Anticommuting sets for the Ising model in a tilted field on a bow tie

Each site has a spin ½ with Pauli matrices X, Y, Z, and a string is a product of these. Enclose the lowest eigenvalue E₀ of
  (a) H = −2Z₁Z₂ − 4Z₁Z₃ − 4Z₂Z₃ − 4Z₃Z₄ − 4Z₃Z₅ − 2Z₄Z₅ − X₁ − X₂ − X₃ − X₄ − X₅ − Z₁ − Z₂ − 2Z₃ − Z₄ − Z₅
  (b) H = −2Z₁Z₂ − Z₁Z₃ − Z₂Z₃ − Z₃Z₄ − Z₃Z₅ − 2Z₄Z₅ − X₁ − X₂ − X₃ − X₄ − X₅ − Z₁ − Z₂ − 2Z₃ − Z₄ − Z₅

Bounds are rounded outwards (lower ones down, upper ones up). Percentages come from the rounded numbers as printed.

(a) Giving each term its own lowest eigenvalue, E₀ ≥ −31. These terms anticommute:
  Z₁Z₂ with X₁, X₂
  Z₁Z₃ with X₁, X₃
  Z₂Z₃ with X₂, X₃
  Z₃Z₄ with X₃, X₄
  Z₃Z₅ with X₃, X₅
  Z₄Z₅ with X₄, X₅
  X₁ with Z₁
  X₂ with Z₂
  X₃ with Z₃
  X₄ with Z₄
  X₅ with Z₅
A sum Σ aP of mutually anticommuting strings squares to Σ a², so it is at least −√(Σ a²). Splitting the terms into such groups,
  −X₁ − 2Z₁Z₂ ≥ −√(1 + 4) = −√5
  −X₂ − 4Z₂Z₃ ≥ −√(1 + 16) = −√17
  −X₃ − 4Z₁Z₃ ≥ −√(1 + 16) = −√17
  −X₄ − 4Z₃Z₄ ≥ −√(1 + 16) = −√17
  −X₅ − 4Z₃Z₅ ≥ −√(1 + 16) = −√17
  −Z₁ − Z₂ − 2Z₃ − Z₄ − Z₅ − 2Z₄Z₅ ≥ −8 (term by term)
and E₀ ≥ −8 − √5 − 4√17 ≥ −26.7285.

Putting a = ⟨P⟩ gives Σ⟨P⟩² ≤ 1 on any such set. These inequalities can be added with weights, even where the sets overlap. The weighted sets
  1 × {X₁, Z₁}
  1 × {X₂, Z₂}
  2 × {Z₁Z₂, X₁}
  2 × {X₃, Z₃}
  2 × {Z₁Z₃, X₁}
  2 × {Z₁Z₃, X₃}
  4 × {Z₂Z₃, X₂}
  1 × {X₄, Z₄}
  2 × {Z₃Z₄, X₃}
  2 × {Z₃Z₄, X₄}
  1 × {X₅, Z₅}
  4 × {Z₃Z₅, X₅}
  2 × {Z₄Z₅, X₄}
add up to 2⟨Z₁Z₂⟩² + 4⟨Z₁Z₃⟩² + 4⟨Z₂Z₃⟩² + 4⟨Z₃Z₄⟩² + 4⟨Z₃Z₅⟩² + 2⟨Z₄Z₅⟩² + 5⟨X₁⟩² + 5⟨X₂⟩² + 6⟨X₃⟩² + 5⟨X₄⟩² + 5⟨X₅⟩² + ⟨Z₁⟩² + ⟨Z₂⟩² + 2⟨Z₃⟩² + ⟨Z₄⟩² + ⟨Z₅⟩² ≤ 26. By Cauchy–Schwarz, with each squared coupling divided by its coefficient in that sum,
  ⟨H⟩² ≤ 26·(4/2 + 16/4 + 16/4 + 16/4 + 16/4 + 4/2 + 1/5 + 1/5 + 1/6 + 1/5 + 1/5 + 1 + 1 + 4/2 + 1 + 1) = 10517/15,
so E₀ ≥ −26.4790.

For an upper bound, take the state with Z₁ = Z₂ = Z₃ = Z₄ = Z₅ = 1. Only products of the fixed strings have nonzero means, so ⟨Z₁Z₂⟩ = ⟨Z₁Z₃⟩ = ⟨Z₂Z₃⟩ = ⟨Z₃Z₄⟩ = ⟨Z₃Z₅⟩ = ⟨Z₄Z₅⟩ = 1, ⟨X₁⟩ = ⟨X₂⟩ = ⟨X₃⟩ = ⟨X₄⟩ = ⟨X₅⟩ = 0. This gives ⟨H⟩ = −2 − 4 − 4 − 4 − 4 − 2 − 1 − 1 − 2 − 1 − 1 = −26.

Hence −26.4790 ≤ E₀ ≤ −26, a gap of 1.8% of the trial energy's depth below the spectrum's mean (at 0). Numerically (uncertified) E₀ ≈ −26.3130, so the upper bound has 65% of the slack. In the numerical ground state the sets have Σ⟨P⟩² ≈ 1.00, 1.00, 0.98, 1.00, 1.00, 0.98, 1.00, 1.00, 0.98, 1.00, 1.00, 1.00, 0.98. Equality in the bound would need, among other things, ⟨X₃⟩ ≈ 0.16, ⟨X₁⟩ ≈ 0.20 and ⟨X₂⟩ ≈ 0.20, where that state has 0.06, 0.14 and 0.14.

(b) Term by term, E₀ ≥ −19. Grouping the terms,
  −X₁ − Z₁ ≥ −√(1 + 1) = −√2
  −X₂ − 2Z₁Z₂ ≥ −√(1 + 4) = −√5
  −X₃ − 2Z₃ ≥ −√(1 + 4) = −√5
  −X₄ − Z₄ ≥ −√(1 + 1) = −√2
  −X₅ − 2Z₄Z₅ ≥ −√(1 + 4) = −√5
  −Z₂ − Z₁Z₃ − Z₂Z₃ − Z₃Z₄ − Z₅ − Z₃Z₅ ≥ −6 (term by term)
and E₀ ≥ −6 − 2√2 − 3√5 ≥ −15.5367.

The weighted sets
  1 × {X₁, Z₁}
  1 × {X₂, Z₂}
  1 × {Z₁Z₂, X₁}
  1 × {Z₁Z₂, X₂}
  2 × {X₃, Z₃}
  1 × {Z₁Z₃, X₁}
  1 × {Z₂Z₃, X₂}
  1 × {X₄, Z₄}
  1 × {Z₃Z₄, X₄}
  1 × {X₅, Z₅}
  1 × {Z₃Z₅, X₅}
  1 × {Z₄Z₅, X₄}
  1 × {Z₄Z₅, X₅}
add up to 2⟨Z₁Z₂⟩² + ⟨Z₁Z₃⟩² + ⟨Z₂Z₃⟩² + ⟨Z₃Z₄⟩² + ⟨Z₃Z₅⟩² + 2⟨Z₄Z₅⟩² + 3⟨X₁⟩² + 3⟨X₂⟩² + 2⟨X₃⟩² + 3⟨X₄⟩² + 3⟨X₅⟩² + ⟨Z₁⟩² + ⟨Z₂⟩² + 2⟨Z₃⟩² + ⟨Z₄⟩² + ⟨Z₅⟩² ≤ 14. By Cauchy–Schwarz,
  ⟨H⟩² ≤ 14·(4/2 + 1 + 1 + 1 + 1 + 4/2 + 1/3 + 1/3 + 1/2 + 1/3 + 1/3 + 1 + 1 + 4/2 + 1 + 1) = 665/3,
so E₀ ≥ −14.8885.

For an upper bound, take these blocks side by side (unnormalized, with Z = 1 on ↑):
  7|↑↑⟩ + |↑↓⟩ + |↓↑⟩ on sites 1 and 2, with ⟨X₁⟩ = ⟨X₂⟩ = 14/51, ⟨Z₁⟩ = ⟨Z₂⟩ = 49/51, ⟨Z₁Z₂⟩ = 47/51
  7|↑↑↑⟩ + |↑↑↓⟩ + |↑↓↑⟩ + |↓↑↑⟩ on sites 3, 4 and 5, with ⟨X₃⟩ = ⟨X₄⟩ = ⟨X₅⟩ = 7/26, ⟨Z₃⟩ = ⟨Z₄⟩ = ⟨Z₅⟩ = 25/26, ⟨Z₃Z₄⟩ = ⟨Z₃Z₅⟩ = ⟨Z₄Z₅⟩ = 12/13
A term's mean is the product of its parts' means in the blocks. This gives ⟨H⟩ = −2·(47/51) − (49/51)·(25/26) − (49/51)·(25/26) − 12/13 − 12/13 − 2·(12/13) − 14/51 − 14/51 − 7/26 − 7/26 − 7/26 − 49/51 − 49/51 − 2·(25/26) − 25/26 − 25/26 ≤ −14.5075.

Hence −14.8885 ≤ E₀ ≤ −14.5075, a gap of 2.6% of the trial energy's depth below the spectrum's mean (at 0). Numerically E₀ ≈ −14.5846, so the lower bound has 80% of the slack. In the ground state the sets have Σ⟨P⟩² ≈ 1.00, 1.00, 0.94, 0.94, 1.00, 0.97, 0.97, 1.00, 0.97, 1.00, 0.97, 0.94, 0.94. Equality in the bound would need, among other things, ⟨X₃⟩ ≈ 0.47, ⟨X₁⟩ ≈ 0.31 and ⟨X₂⟩ ≈ 0.31, where that state has 0.17, 0.25 and 0.25.